Three protons and four neutrons in the 0f7/2 shell with a delta force: bounds on the lowest I = 23/2, T = 1/2 level

Three protons and four neutrons occupy one j = 7/2 orbit, a finite basis of 16 states, as in the simplest model of ⁴⁷V on a ⁴⁰Ca core. In MeV,
H = −2 n₀ − 1.57 n₁ − 0.48 n₂ − 0.74 n₃ − 0.23 n₄ − 0.7 n₅ − 0.12 n₆ − 1.22 n₇,
where n_J counts the pairs of angular momentum J = 0, …, 7 (isospin 1 for even J, 0 for odd). The pair energies are those of an attractive contact force whose spin-triplet strength is 1.5 times its singlet strength, scaled and rounded. Bound E, the lowest of the six levels with total spin I = 23/2 and isospin T = 1/2.

Bounds are rounded outwards (lower ones down, upper ones up), and the certificate's collected terms down. Gaps and percentages come from the printed numbers.

⟨H⟩ depends only on the mean n_J ≥ 0, so minimizing it under any conditions that every state obeys bounds E from below. There are 7·6/2 = 21 pairs, so E ≥ 21·(−2) = −42. Written as a sum over pairs, T² fixes Y = n₀ + n₂ + n₄ + n₆ at T(T + 1)/2 + 3·7·5/8 = 27/2. Likewise I² fixes X = 2 n₁ + 6 n₂ + 12 n₃ + 20 n₄ + 30 n₅ + 42 n₆ + 56 n₇ at I(I + 1) + 7·5·j(j + 1) = 575/4 + 2205/4 = 695. These sum rules give −23.85, at n₀ = 146/21, n₆ = 275/42 and n₇ = 15/2.

The square of the rank-k multipole operator (k = 2, …, 7) can't be negative. Recoupled into pairs, it is G_k = 7 + 2 Σ R_k(J) n_J ≥ 0, with R_k(J) = −8(−1)^J{7/2 7/2 J; 7/2 7/2 k} (a 6j symbol). The isovector one (k ≥ 1) is G′_k = 21 + 2 (Σ_(J even) − 3 Σ_(J odd)) R_k(J) n_J ≥ 0. The SO(5) quasi-spin Casimir gives n₀ = [(7 − v)(15 − v)/4 + t(t + 1) − 3/4]/8 at seniority v and reduced isospin t. State counting allows (v, t) = (5, 3/2), (5, 1/2) and (7, 1/2), with n₀ = 1, 5/8 and 0, so n₀ ≤ 1.

Of these 14 inequalities the minimum violates six. Each step imposes the violated one that raises the bound most. Only the closest runners-up are named, and bounds come from the unrounded minima.
1. Imposing n₀ ≤ 1 gives E ≥ −15.15, at n₀ = 1, n₂ = 125/18, n₆ = 50/9 and n₇ = 15/2. In its place, G₃ (which was −10) would give −20.05, G₅ (which was −8.3) would give −20.14 and G′₁ (which was −24) would give −20.30.
2. G′₁ = 21 − (126 n₀ − 354 n₁ + 102 n₂ − 234 n₃ + 46 n₄ − 18 n₅ − 42 n₆ + 294 n₇)/63 is −23.5 there. Imposing G′₁ ≥ 0 gives E ≥ −14.83, at n₀ = 1, n₁ ≈ 1.72, n₂ ≈ 4.37, n₆ ≈ 8.13 and n₇ ≈ 5.78. In its place, G₇ (which was −1.5) would give −15.06.
3. G₃ = 7 − (462 n₀ + 286 n₁ + 22 n₂ − 186 n₃ − 202 n₄ + 6 n₅ + 238 n₆ − 98 n₇)/231 is −3.5 there. Imposing G₃ ≥ 0 gives E ≥ −14.54, at n₀ = 1, n₁ ≈ 1.72, n₂ ≈ 2.78, n₄ ≈ 2.60, n₆ ≈ 7.12 and n₇ ≈ 5.78. In its place, G′₂ (which was −2.9) would give −14.54.
4. G′₂ = 21 + (210 n₀ − 510 n₁ + 98 n₂ − 30 n₃ − 70 n₄ + 330 n₅ − 70 n₆ − 294 n₇)/105 is −5.4 there. Imposing G′₂ ≥ 0 gives E ≥ −14.05, at n₀ = 1, n₁ ≈ 1.35, n₂ ≈ 2.90, n₄ ≈ 2.40, n₅ ≈ 0.753, n₆ ≈ 7.20 and n₇ ≈ 5.39.
Now all 14 hold. For a certificate, subtract the conditions with rounded multipliers, collect terms, and give all 21 pairs the lowest coefficient:
H ≥ H − 1.225 (1 − n₀) − 0.07714 G′₁ − 0.1498 G₃ − 0.09174 G′₂ − 0.8937 (Y − 27/2) − 0.01307 (X − 695)
≥ 15.3285 − 1.3983 n₀ − 1.3986 n₁ − 1.3986 n₂ − 1.2778 n₃ − 1.3987 n₄ − 1.3986 n₅ − 1.3986 n₆ − 1.3987 n₇
≥ 15.3285 − 21·1.3987 ≥ −14.05.
Leaving out one group at a time, the linear program falls to −15.26 without seniority, to −15.06 without the G′_k and to −14.54 without the odd-rank G_k, and can spare the even-rank G_k.

Trial states in this sector bound E from above. One of greatest G₂, with n_J ≈ 0.61, 0.60, 2.49, 0.81, 3.16, 1.52, 7.25, 4.57, gives E ≤ −12.19. The best I = 23/2, T = 1/2 vector in 19 determinants (6 ms), with n_J ≈ 0.86, 0.61, 1.94, 0.73, 3.42, 1.75, 7.28, 4.41, gives E ≤ −12.41. The best vector's excess of 1.64 MeV over −14.05 comes from the certificate's terms (multiplier times value in the unrounded state), led by 0.09174·7.38 for G′₂ (41%), 0.07714·4.58 for G′₁ (22%), 0.1498·2.24 for G₃ (20%), 1.225·0.139 for (1 − n₀) (10%) and 0.1209·0.731 for n₃ (5%). The other 2% is rounding and smaller terms.

For O of the form a†a†a† (T1) or a†a†a (T2), the three-body terms of O†O + OO† ≥ 0 cancel, which leaves 37 matrix conditions on the n_J, of size ≤ 8. Step 4 violates 15, above all T2 at rank 1/2 and isospin 1/2. That one implies −88 n₀ − 101 n₁ + 2 n₂ + 165 n₃ + 114 n₄ − 23 n₅ − 66 n₆ + 45 n₇ ≥ 0, where step 4 has −195, and this cut alone gives −13.76. With all 37, a minimum (uncertified) has n_J ≈ 1.00, 0.76, 2.01, 0.61, 3.26, 1.45, 7.23, 4.68.
conditions | E ≥ | gap | time
sum rules | −23.85 | 1079% | <1 ms
linear program | −14.05 | 155% | 1 ms
+ T1 | −13.61 | 113% | 20 ms
+ T2 | −12.96 | 52% | 30 ms
Gaps to the upper bound are shares of the 1.06 MeV of binding below −11.35, the mean energy of all T = 1/2 states. So −12.96 ≤ E ≤ −12.41 MeV, with the lower bound from the T2 row, whose own certificate isn't printed.

Nearby spins have these numbers of levels, two lower bounds and upper bound.
I | levels | linear program | + T1, T2 | E ≤
15/2 | 17 | −16.16 | −15.03 | −13.76
17/2 | 14 | −15.48 | −14.38 | −13.25
19/2 | 12 | −15.23 | −14.12 | −13.41
21/2 | 8 | −14.35 | −13.24 | −12.17
23/2 | 6 | −14.05 | −12.96 | −12.41
25/2 | 4 | −13.26 | −12.16 | −11.47
27/2 | 2 | −12.91 | −11.82 | −11.51
29/2 | 1 | −11.76 | −10.58 | −10.11
A further trial vector, of unrestricted spin, puts the lowest T = 1/2 level at or below −15.53. Run on all 16 possible spins, listed or not, the linear program leaves I ≤ 15/2 for it, the least bound among the rest being −15.48 at I = 17/2. Adding T1 and T2 leaves 3/2 ≤ I ≤ 9/2, the least bound among the rest being −15.41 at I = 11/2.